Ground-state bootstrap of a Kerr oscillator with one- and two-photon driving

A bosonic mode a has, with no cut-off on the number of quanta,
  H = 0.25a†³a³ + 0.5a†²a² − 3a†a + 0.5(a† + a) − 3(a†² + a²).
Bound its lowest eigenvalue E₀ on both sides.

Bounds, including derived ones, are rounded outwards (lower ones down, upper ones up). Widths and growth factors come from the printed numbers, and keep two significant digits.

Means are taken in a ground state, averaged over complex conjugation, so they are real. The equation of motion is
  [a, H] = 0.75a†²a³ + a†a² − 6a† − 3a + 0.5
For y(m, n) = ⟨a†ᵐaⁿ⟩, stationarity is the recursion
  0.75(m − n) y(m + 2, n + 2) + 0.25(m − n)(3m + 3n + 1) y(m + 1, n + 1) + 6n y(m + 1, n − 1) + 0.25(m − n)(m² + mn + n² − m − n − 12) y(m, n) − 6m y(m − 1, n + 1) − 0.5n y(m, n − 1) + 0.5m y(m − 1, n) + 3n(n − 1) y(m, n − 2) − 3m(m − 1) y(m − 2, n) = 0
Some of its first cases, as ⟨[O, H]⟩ = 0, are
  O = a: 0.75⟨a†²a³⟩ + ⟨a†a²⟩ − 9⟨a⟩ + 0.5 = 0
  O = a²: 1.5⟨a†²a⁴⟩ + 3.5⟨a†a³⟩ − 5⟨a²⟩ − 12⟨a†a⟩ + ⟨a⟩ − 6 = 0
  O = a†a²: 0.75⟨a†³a⁴⟩ + 2.5⟨a†²a³⟩ + 6⟨a³⟩ − 14⟨a†a²⟩ − 0.5⟨a²⟩ + ⟨a†a⟩ − 6⟨a⟩ = 0
  O = a³: 2.25⟨a†²a⁵⟩ + 7.5⟨a†a⁴⟩ − 4.5⟨a³⟩ − 18⟨a†a²⟩ + 1.5⟨a²⟩ − 18⟨a⟩ = 0
No operator lowers the ground energy, so ⟨O†[H, O]⟩ ≥ 0:
  O = a: −0.75⟨a†³a³⟩ − ⟨a†²a²⟩ + 6⟨a²⟩ + 3⟨a†a⟩ − 0.5⟨a⟩ ≥ 0
  O = a†: 0.75⟨a†³a³⟩ + 3.25⟨a†²a²⟩ − 6⟨a²⟩ − ⟨a†a⟩ + 0.5⟨a⟩ − 3 ≥ 0
  O = a†a: 12⟨a²⟩ − 0.5⟨a⟩ ≥ 0
  O = a²: −1.5⟨a†⁴a⁴⟩ − 3.5⟨a†³a³⟩ + 12⟨a†a³⟩ + 5⟨a†²a²⟩ − ⟨a†a²⟩ + 6⟨a²⟩ ≥ 0
  O = a†²: 1.5⟨a†⁴a⁴⟩ + 15.5⟨a†³a³⟩ − 12⟨a†a³⟩ + 34⟨a†²a²⟩ + ⟨a†a²⟩ − 30⟨a²⟩ + ⟨a†a⟩ + 2⟨a⟩ − 10 ≥ 0

For a short certificate, H equals −18.86 + v†Gv, where the positive pivots of G's Gaussian elimination show that it is a sum of squares:
  v = (a†a², a², a†a, a, a†, 1), G = [0.25, −0.088, 0.088, −0.4, −0.283, 0.12; −0.088, 0.588, 0.283, 0.143, 0, −2.9; 0.088, 0.283, 0.462, −0.432, 0.081, −2.51; −0.4, 0.143, −0.432, 0.994, 0.183, 0.91; −0.283, 0, 0.081, 0.183, 0.564, −0.491; 0.12, −2.9, −2.51, 0.91, −0.491, 18.296], pivots ≈ 0.25, 0.56, 0.25, 0.017, 0.0046, 0.031
So E₀ ≥ −18.86.

By themselves, squares O†O with O above degree 3 add nothing, since their leading terms can't cancel. They count in the rows that impose both ⟨O†O⟩ ≥ 0 and ⟨O†[H, O]⟩ ≥ 0. The table has the least and greatest ⟨H⟩ that the constraints allow, for all O up to a degree, from exactly checked semidefinite duals. The width between them is relative to 1.19, the best upper bound's gain over the best coherent state, whose energy is about −17.501.

constraints | free moments | lower | upper | width | seconds
squares only | 15 | −18.69284 | none | — | 0.02
both, degree 3 | 17 | −18.69277 | −12.499 | 5.2 | 0.06
both, degree 4 | 22 | −18.6919908 | −15.137 | 3.0 | 0.1
both, degree 5 | 27 | −18.69198957 | −15.140 | 3.0 | 0.2
both, degree 6 | 32 | −18.69198957 | −16.681 | 1.7 | 0.5
both, degree 7 | 37 | −18.69198957 | −18.69198956 | 8.4×10⁻⁹ | 1

A trial state with 70 oscillator states gives E₀ ≤ −18.69198956. With constraints left out at degree 6, and a looser tolerance that alone can cost up to 2×10⁻⁸, each bound's distance from the opposite end of the best interval, [−18.69198957, −18.69198956], grows by the factor in brackets:

restriction | lower | upper
O above degree 3 only annihilates | −18.692013 (×2300) | −15.124 (×1.8)
O above degree 3 has at most one creation operator | −18.69198973 (×17) | −15.139 (×1.8)
⟨O†[H, O]⟩ ≥ 0 only to degree 5, stationarity kept | −18.69198958 (×2.0) | −15.423 (×1.6)
⟨O†O⟩ only to degree 5 | −18.69198958 (×2.0) | −15.458 (×1.6)

With ⟨H⟩ at most the trial state's energy, the constraints bound other means, beside uncertified values.

mean of | certified at degree 6 | an optimum with squares only
a†a | [3.28688, 3.28690] | 3.29
a†²a² | [9.44232, 9.44233] | 9.44
a† + a | [−3.58422, −3.58421] | −3.58
a†² + a² | [5.88860, 5.88861] | 5.89

The best coherent state, rounded to a = −1.7, gives E₀ ≤ −17.499. The ratio ⟨a†²a²⟩/⟨a†a⟩² is in [0.8739, 0.8741], so the number distribution is narrower than Poisson's. The variance of a + a† is in [0.6157, 0.6159], below the vacuum's 1.